Anticommuting sets for the Majorana–Hubbard model on an open ladder of four rungs

The γᵢ are Hermitian, with γᵢγⱼ + γⱼγᵢ = 2δᵢⱼ, and act on 16 states, of both fermion parities. A string is a Hermitian product such as iγ₁γ₂, and squares to 1. Enclose the lowest eigenvalue E₀ of
  (a) H = −iγ₁γ₂ + iγ₁γ₃ + iγ₂γ₄ − iγ₃γ₄ − iγ₃γ₅ − iγ₄γ₆ − iγ₅γ₆ + iγ₅γ₇ + iγ₆γ₈ − iγ₇γ₈ + 2γ₁γ₂γ₃γ₄ + 2γ₃γ₄γ₅γ₆ + 2γ₅γ₆γ₇γ₈
  (b) H = 3iγ₁γ₂ + iγ₁γ₃ + iγ₂γ₄ + iγ₃γ₄ − iγ₃γ₅ − iγ₄γ₆ + iγ₅γ₆ + iγ₅γ₇ + iγ₆γ₈ + 3iγ₇γ₈ + γ₁γ₂γ₃γ₄ + 2γ₃γ₄γ₅γ₆ + γ₅γ₆γ₇γ₈

Bounds are rounded outwards (lower ones down, upper ones up). Percentages come from the rounded numbers as printed.

(a) Giving each term its own lowest eigenvalue, E₀ ≥ −16. These terms anticommute:
  iγ₁γ₂ with iγ₁γ₃, iγ₂γ₄
  iγ₁γ₃ with iγ₃γ₄, iγ₃γ₅, γ₃γ₄γ₅γ₆
  iγ₂γ₄ with iγ₃γ₄, iγ₄γ₆, γ₃γ₄γ₅γ₆
  iγ₃γ₄ with iγ₃γ₅, iγ₄γ₆
  iγ₃γ₅ with iγ₅γ₆, iγ₅γ₇, γ₁γ₂γ₃γ₄, γ₅γ₆γ₇γ₈
  iγ₄γ₆ with iγ₅γ₆, iγ₆γ₈, γ₁γ₂γ₃γ₄, γ₅γ₆γ₇γ₈
  iγ₅γ₆ with iγ₅γ₇, iγ₆γ₈
  iγ₅γ₇ with iγ₇γ₈, γ₃γ₄γ₅γ₆
  iγ₆γ₈ with iγ₇γ₈, γ₃γ₄γ₅γ₆
A sum Σ aP of mutually anticommuting strings squares to Σ a², so it is at least −√(Σ a²). Splitting the terms into such groups,
  iγ₁γ₃ − iγ₃γ₄ ≥ −√(1 + 1) = −√2
  iγ₂γ₄ + 2γ₃γ₄γ₅γ₆ ≥ −√(1 + 4) = −√5
  2γ₁γ₂γ₃γ₄ − iγ₃γ₅ ≥ −√(4 + 1) = −√5
  −iγ₄γ₆ + 2γ₅γ₆γ₇γ₈ ≥ −√(1 + 4) = −√5
  −iγ₅γ₆ + iγ₅γ₇ ≥ −√(1 + 1) = −√2
  iγ₆γ₈ − iγ₇γ₈ ≥ −√(1 + 1) = −√2
  −iγ₁γ₂ ≥ −1
and E₀ ≥ −1 − 3√2 − 3√5 ≥ −11.9509.

Putting a = ⟨P⟩ gives Σ⟨P⟩² ≤ 1 on any such set. These inequalities can be added with weights, even where the sets overlap. The weighted sets
  2 × {iγ₁γ₂, iγ₂γ₄}
  1 × {iγ₁γ₃, iγ₃γ₄, iγ₃γ₅}
  3 × {iγ₃γ₅, γ₁γ₂γ₃γ₄}
  1 × {iγ₂γ₄, iγ₃γ₄, iγ₄γ₆}
  2 × {iγ₁γ₃, γ₃γ₄γ₅γ₆}
  1 × {iγ₃γ₅, iγ₅γ₆, iγ₅γ₇}
  2 × {iγ₅γ₇, γ₃γ₄γ₅γ₆}
  1 × {iγ₄γ₆, iγ₅γ₆, iγ₆γ₈}
  2 × {iγ₆γ₈, iγ₇γ₈}
  3 × {iγ₄γ₆, γ₅γ₆γ₇γ₈}
add up to 2⟨iγ₁γ₂⟩² + 3⟨iγ₁γ₃⟩² + 3⟨iγ₂γ₄⟩² + 2⟨iγ₃γ₄⟩² + 5⟨iγ₃γ₅⟩² + 5⟨iγ₄γ₆⟩² + 2⟨iγ₅γ₆⟩² + 3⟨iγ₅γ₇⟩² + 3⟨iγ₆γ₈⟩² + 2⟨iγ₇γ₈⟩² + 3⟨γ₁γ₂γ₃γ₄⟩² + 4⟨γ₃γ₄γ₅γ₆⟩² + 3⟨γ₅γ₆γ₇γ₈⟩² ≤ 18. By Cauchy–Schwarz, with each squared coupling divided by its coefficient in that sum,
  ⟨H⟩² ≤ 18·(1/2 + 1/3 + 1/3 + 1/2 + 1/5 + 1/5 + 1/2 + 1/3 + 1/3 + 1/2 + 4/3 + 4/4 + 4/3) = 666/5,
so E₀ ≥ −11.5413.

For an upper bound, take the state with iγ₁γ₂ = iγ₃γ₄ = iγ₅γ₆ = iγ₇γ₈ = 1. Only products of the fixed strings have nonzero means, so ⟨iγ₁γ₃⟩ = ⟨iγ₂γ₄⟩ = ⟨iγ₃γ₅⟩ = ⟨iγ₄γ₆⟩ = ⟨iγ₅γ₇⟩ = ⟨iγ₆γ₈⟩ = 0, ⟨γ₁γ₂γ₃γ₄⟩ = ⟨γ₃γ₄γ₅γ₆⟩ = ⟨γ₅γ₆γ₇γ₈⟩ = −1. This gives ⟨H⟩ = −1 − 1 − 1 − 1 + 2·(−1) + 2·(−1) + 2·(−1) = −10.

Hence −11.5413 ≤ E₀ ≤ −10, a gap of 15% of the trial energy's depth below the spectrum's mean (at 0). Numerically (uncertified) E₀ ≈ −10.0000, so the lower bound has all of the slack. In the numerical ground state the sets have Σ⟨P⟩² ≈ 1.00, 1.00, 1.00, 1.00, 1.00, 1.00, 1.00, 1.00, 1.00, 1.00. Equality in the bound would need, among other things, ⟨iγ₁γ₃⟩ ≈ −0.52, ⟨iγ₂γ₄⟩ ≈ −0.52 and ⟨iγ₅γ₇⟩ ≈ −0.52, where that state has 0.00, 0.00 and 0.00.

(b) Term by term, E₀ ≥ −18. Grouping the terms,
  3iγ₁γ₂ + iγ₁γ₃ ≥ −√(9 + 1) = −√10
  iγ₂γ₄ + iγ₃γ₄ − iγ₄γ₆ ≥ −√(1 + 1 + 1) = −√3
  −iγ₃γ₅ + γ₅γ₆γ₇γ₈ ≥ −√(1 + 1) = −√2
  2γ₃γ₄γ₅γ₆ + iγ₅γ₇ ≥ −√(4 + 1) = −√5
  iγ₆γ₈ + 3iγ₇γ₈ ≥ −√(1 + 9) = −√10
  γ₁γ₂γ₃γ₄ + iγ₅γ₆ ≥ −2 (term by term)
and E₀ ≥ −2 − √2 − √3 − √5 − 2√10 ≥ −13.7069.

The weighted sets
  3 × {iγ₁γ₂, iγ₁γ₃}
  3 × {iγ₁γ₂, iγ₂γ₄}
  2 × {iγ₃γ₅, γ₁γ₂γ₃γ₄}
  2 × {iγ₂γ₄, iγ₃γ₄, iγ₄γ₆}
  2 × {iγ₁γ₃, γ₃γ₄γ₅γ₆}
  2 × {iγ₃γ₅, iγ₅γ₆, iγ₅γ₇}
  2 × {iγ₅γ₇, γ₃γ₄γ₅γ₆}
  1 × {iγ₅γ₇, iγ₇γ₈}
  5 × {iγ₆γ₈, iγ₇γ₈}
  2 × {iγ₄γ₆, γ₅γ₆γ₇γ₈}
add up to 6⟨iγ₁γ₂⟩² + 5⟨iγ₁γ₃⟩² + 5⟨iγ₂γ₄⟩² + 2⟨iγ₃γ₄⟩² + 4⟨iγ₃γ₅⟩² + 4⟨iγ₄γ₆⟩² + 2⟨iγ₅γ₆⟩² + 5⟨iγ₅γ₇⟩² + 5⟨iγ₆γ₈⟩² + 6⟨iγ₇γ₈⟩² + 2⟨γ₁γ₂γ₃γ₄⟩² + 4⟨γ₃γ₄γ₅γ₆⟩² + 2⟨γ₅γ₆γ₇γ₈⟩² ≤ 24. By Cauchy–Schwarz,
  ⟨H⟩² ≤ 24·(9/6 + 1/5 + 1/5 + 1/2 + 1/4 + 1/4 + 1/2 + 1/5 + 1/5 + 9/6 + 1/2 + 4/4 + 1/2) = 876/5,
so E₀ ≥ −13.2364.

For an upper bound, take the state with iγ₁γ₂ = iγ₃γ₄ = iγ₅γ₆ = iγ₇γ₈ = −1. Then ⟨iγ₁γ₃⟩ = ⟨iγ₂γ₄⟩ = ⟨iγ₃γ₅⟩ = ⟨iγ₄γ₆⟩ = ⟨iγ₅γ₇⟩ = ⟨iγ₆γ₈⟩ = 0, ⟨γ₁γ₂γ₃γ₄⟩ = ⟨γ₃γ₄γ₅γ₆⟩ = ⟨γ₅γ₆γ₇γ₈⟩ = −1. This gives ⟨H⟩ = 3·(−1) − 1 − 1 + 3·(−1) − 1 + 2·(−1) − 1 = −12.

Hence −13.2364 ≤ E₀ ≤ −12, a gap of 10% of the trial energy's depth below the spectrum's mean (at 0). Numerically E₀ ≈ −12.0000, so the lower bound has all of the slack. In the ground state the sets have Σ⟨P⟩² ≈ 1.00, 1.00, 1.00, 1.00, 1.00, 1.00, 1.00, 1.00, 1.00, 1.00. Equality in the bound would need, among other things, ⟨iγ₃γ₅⟩ ≈ 0.45, ⟨iγ₄γ₆⟩ ≈ 0.45 and ⟨iγ₁γ₃⟩ ≈ −0.36, where that state has 0.00, 0.00 and 0.00.